The transverse-field Ising model on a polyhedron of 4 triangles, 1 quadrilateral and 2 pentagons, at Γ = 3

With Pauli matrices on 8 sites, H = C − Γ Σ Xᵢ and C = Σ J ZᵢZⱼ over 13 bonds:
J = 1 on 1–2, 1–3, 1–4, 2–3, 2–8, 3–4, 3–6, 4–5, 5–6, 5–7, 5–8, 6–7, 7–8
Bound the lowest energy E₀.

Bounds are rounded outwards (lower ones down, upper ones up), and the values g(b) are rounded down before they are summed. Errors come from the printed bounds.

C is least, −7, in 6 configurations, such as {1,3,5,7} down, which frustrates 1–3, 2–8, 5–7. So −7 − 8×3 = −31 ≤ E₀ ≤ −24, the energy with every X = 1. Give each site half of its bonds' energy, of size at most ½Σ|J|. Xᵢ anticommutes with that, so E₀ ≥ −6×√(3² + 1.5²) − 2×√(3² + 2²) ≥ −27.336.

No off-diagonal element is positive, so E₀ ≥ min Hψ/ψ over configurations, for any ψ > 0 (Barta). Take ψ = r^(C/2) with r = 0.864. If flipping site i raises C by 2bᵢ, then Hψ/ψ = Σ g(bᵢ) with g(b) = −b/2 − 3×0.864ᵇ, which is at least −3.672 at b = 4, −3.435 at 3, −3.24 at 2, −3.092 at 1, −3 at 0, −2.973 at −1, −3.019 at −2, −3.152 at −3, −3.384 at −4. The worst configuration at each value of C:
C | configurations | down spins of the worst | Hψ/ψ
−7 | 6 | {1,3,5,7} | 2g(3) + 2g(2) + 4g(1) ≥ −25.718
−5 | 26 | {2,4,6} | 3g(3) + g(2) + g(1) + g(0) + 2g(−1) ≥ −25.583
−3 | 48 | {3,5} | 2g(4) + 2g(1) + 4g(−1) ≥ −25.42
−1 | 58 | {1,5} | g(4) + g(3) + g(1) + 4g(−1) + g(−2) ≥ −25.11
1 | 50 | {2,4} | 2g(3) + g(1) + g(0) + g(−1) + g(−2) + 2g(−3) ≥ −25.258
3 | 30 | {1,3} | g(2) + 3g(1) + g(−1) + 2g(−3) + g(−4) ≥ −25.177
5 | 22 | {3} | g(4) + 4g(−1) + 2g(−3) + g(−4) ≥ −25.252
7 | 14 | {1} | g(3) + 2g(−1) + g(−2) + 3g(−3) + g(−4) ≥ −25.24
13 | 2 | {} | 6g(−3) + 2g(−4) ≥ −25.68
So Barta's bound is E₀ ≥ −25.718.

The eigenvector certifies −24.95952 ≤ E₀ ≤ −24.95951. It has mean X ≈ 0.96, and weight ≈ 0.067 on the 6 minima of C. Optimized Barta and Rayleigh bounds, with sizes counted after symmetry, and errors from that upper end relative to the 0.95951 that it gains below −24:
  log ψ ∝ C (1 parameter): −25.709 (78%) and −24.949 (1.1%)
  a weight per bond (7 parameters): −25.500 (56%) and −24.9524 (0.74%)
  + ZᵢZⱼ at distance 2 (15 parameters): −25.032 (7.6%) and −24.95940 (0.011%)
  + all ZᵢZⱼ (16 parameters): −25.013 (5.6%) and −24.95944 (<0.01%)
  + any function of each bᵢ (21 parameters): −24.973 (1.4%) and −24.95951 (<0.01%)
Minimizing ⟨H⟩ subject only to ⟨O†O⟩ ≥ 0 needs no enumeration. It gives −24.985 (2.7%; 52 moments) with O spanned by 1 and single Paulis, −24.985 (2.7%; 116 moments) with bond ZZ too and −24.95983 (0.033%; 729 moments, 0.5 s) with all bond strings.

The two simple lower bounds at other fields, each retuned, with wC shared out among the sites and the rest bounded by C's minimum:
Γ | w | anticommutation ≥ | r | Barta ≥ | E₀ ≤
0.25 | 0.1 | −8.69 | 0.5 | −7.69 | −7.25
1 | 0.4 | −13.76 | 0.711 | −11.58 | −10.47
10 | 1 | −81.07 | 0.953 | −80.60 | −80.31